Free energy of the Ising antiferromagnet on the pyrochlore lattice

The infinite pyrochlore lattice has sites A, B, C and D in each cell (x,y,z). The bonds are A–B, A–B(−1,0,0), A–C, A–C(0,−1,0), A–D, A–D(0,0,−1), B–C, B–C(1,−1,0), B–D, B–D(1,0,−1), C–D, C–D(0,1,−1) and their translates, where a bare letter means cell 0. Each site has a spin + or −, and δᵢⱼ is 1 for equal spins and 0 otherwise. The Boltzmann weight has a factor (2/3)^δᵢⱼ for each bond. Up to a shift of the energy's zero, that is H = −ΣJσᵢσⱼ with βJ = −0.203. Z sums these weights on a box of N sites with free boundaries. Bound p = lim (ln Z)/N, which is −βf per site.

Bounds are rounded outwards (lower ones down, upper ones up). Gaps and percentages come from the printed numbers.

The best product state found is uniform. By Gibbs–Bogoliubov, p is at least any state's entropy plus its mean log weight, here ln 2 + (3/2) ln(2/3), so p ≥ 0.0849.

Order the sites by z, then y, then x, then letter, and write the weight as a product of one factor W per site, which depends on that site and on a few earlier ones, its shield. Summing over the last site turns its W into a number R(shield), and so on backwards, so each site multiplies Z by between min R and max R. Moving a positive factor from some sites in one W to their translates in another leaves p unchanged, and can make R more even. Each site is numbered 0, and its shield 1, 2, … is the first k of its list.
A: B(−1,0,0), C(0,−1,0), D(0,0,−1), D(0,1,−1), C(1,−1,0), D(1,0,−1), D(1,1,−1), D(−1,0,0), D(1,−1,0), D(0,−1,0)
B: A, C(1,−1,0), D(1,0,−1), D(0,1,−1), D(1,1,−1), C(2,−1,0), D(2,0,−1), D(1,−1,0), D(−1,0,0), D(0,−1,0)
C: B, A, D(0,1,−1), D(0,2,−1), D(−1,2,−1), D(1,1,−1), C(−1,0,0), D(−1,1,−1), D(−1,0,0), D(1,−1,0)
D: C, B, A, D(−1,0,0), D(1,−1,0), D(0,−1,0), D(1,1,−1), D(2,−1,0), D(0,1,−1), D(−1,−1,0)
Shield states are listed up to reversing all spins.

With nothing moved, only the sites that interact with site 0 matter.
A: W = (2/3)^(δ₀₁ + δ₀₂ + δ₀₃), so R(+++) = 8/27 + 1 = 35/27, R(++−) = R(+−+) = R(+−−) = 4/9 + 2/3 = 10/9.
B: W = (2/3)^(δ₀₁ + δ₀₂ + δ₀₃), so R(+++) = 8/27 + 1 = 35/27, R(++−) = R(+−+) = R(+−−) = 4/9 + 2/3 = 10/9.
C: W = (2/3)^(δ₀₁ + δ₀₂ + δ₀₃), so R(+++) = 8/27 + 1 = 35/27, R(++−) = R(+−+) = R(+−−) = 4/9 + 2/3 = 10/9.
D: W = (2/3)^(δ₀₁ + δ₀₂ + δ₀₃), so R(+++) = 8/27 + 1 = 35/27, R(++−) = R(+−+) = R(+−−) = 4/9 + 2/3 = 10/9.
Hence 10/9 × 10/9 × 10/9 × 10/9 ≤ e^(4p) ≤ 35/27 × 35/27 × 35/27 × 35/27, and 0.105 ≤ p ≤ 0.260.

At k = 3, move factors from 1,2 of A to 0,2 of B; 1,3 of A to 0,3 of B; 2,3 of A to 0,3 of C; 2,3 of B to 0,3 of C; 1,2 of C to 0,1 of B; 2,3 of D to 0,1 of B; 1,2 of D to 0,1 of C and 1,3 of D to 0,2 of C.
A: W = (2/3)^(δ₀₁ + δ₀₂ + δ₀₃) · (12/13)^(δ₁₂ + δ₁₃ + δ₂₃), so R(+++) = 0.233 + 0.787 = 1.020, R(++−) = R(+−+) = R(+−−) = 0.4103 + 0.6154 ≈ 1.026.
B: W = (2/3)^(δ₀₁ + δ₀₂ + δ₀₃) · (13/12)^(δ₀₁ + δ₀₂ + δ₀₃) · (11/12)^(−δ₀₁ + δ₂₃), so R(+++) = 0.3767 + 0.9167 ≈ 1.293, R(++−) = R(+−+) = 0.569 + 0.722 = 1.291, R(+−−) = 0.722 + 0.478 = 1.200.
C: W = (2/3)^(δ₀₁ + δ₀₂ + δ₀₃) · (13/12)^(δ₀₁ + δ₀₂ + δ₀₃) · (12/11)^(δ₀₃ − δ₁₂), so R(+++) = 0.3767 + 0.9167 ≈ 1.293, R(++−) = 0.478 + 0.722 = 1.200, R(+−+) = R(+−−) = 0.569 + 0.722 = 1.291.
D: W = (2/3)^(δ₀₁ + δ₀₂ + δ₀₃) · (12/13)^(δ₁₂ + δ₁₃ + δ₂₃), so R(+++) = 0.233 + 0.787 = 1.020, R(++−) = R(+−+) = R(+−−) = 0.4103 + 0.6154 ≈ 1.026.
Hence, rounding outwards, 1.019 × 1.200 × 1.200 × 1.019 ≤ e^(4p) ≤ 1.026 × 1.294 × 1.294 × 1.026, and 0.100 ≤ p ≤ 0.142.

Next, arbitrary moved factors are optimized for each side separately, the lower one by a local search. The upper bound is then the Markov entropy decomposition, which replaces the entropy per site by that of a site given its shield. Gaps are relative to Δ = p − 0.0849, the gain over uniformly random states, which is 0.0475 at the midpoint of the best bounds.
k | shield states | p ≥ | p ≤ | gap/Δ | time
3 | 16 | 0.121 | 0.141 | 42% | 0.06 s
4 | 32 | 0.125 | 0.139 | 29% | 0.09 s
5 | 64 | 0.126 | 0.138 | 25% | 0.1 s
6 | 128 | 0.1302 | 0.1343 | 8.6% | 0.1 s
7 | 256 | 0.1309 | 0.1336 | 5.7% | 0.1 s
8 | 512 | 0.1315 | 0.1331 | 3.4% | 0.2 s
9 | 1,024 | 0.1316 | 0.1331 | 3.2% | 0.3 s
10 | 2,048 | 0.1317 | 0.1330 | 2.7% | 1 s

The Bethe approximation, 0.1462, lies 28% of Δ above the best upper bound. At k = 8, the upper bound is 0.260 with nothing moved, no better with one-site factors, 0.1333 with pairs, no better with triples and 0.1331 with four-site factors, as with all factors.

The local distribution that attains the k = 10 upper bound has, uncertified, ⟨δᵢⱼ⟩ = 0.430, against 0.500 in the product state. With the weight (2/3)^(δᵢⱼ) changed to w^(δᵢⱼ), w = 40/63 gives p ≤ 0.0704 and w = 7/10 gives p ≤ 0.1964. As p is convex in ln w, with slope 3⟨δᵢⱼ⟩, chords to p ≥ 0.1317 prove 0.418 ≤ ⟨δᵢⱼ⟩ ≤ 0.443, averaged over bonds. For the entropy s = p − 3⟨δᵢⱼ⟩ ln(2/3) that means 0.640 ≤ s ≤ 0.672, out of ln 2 = 0.693.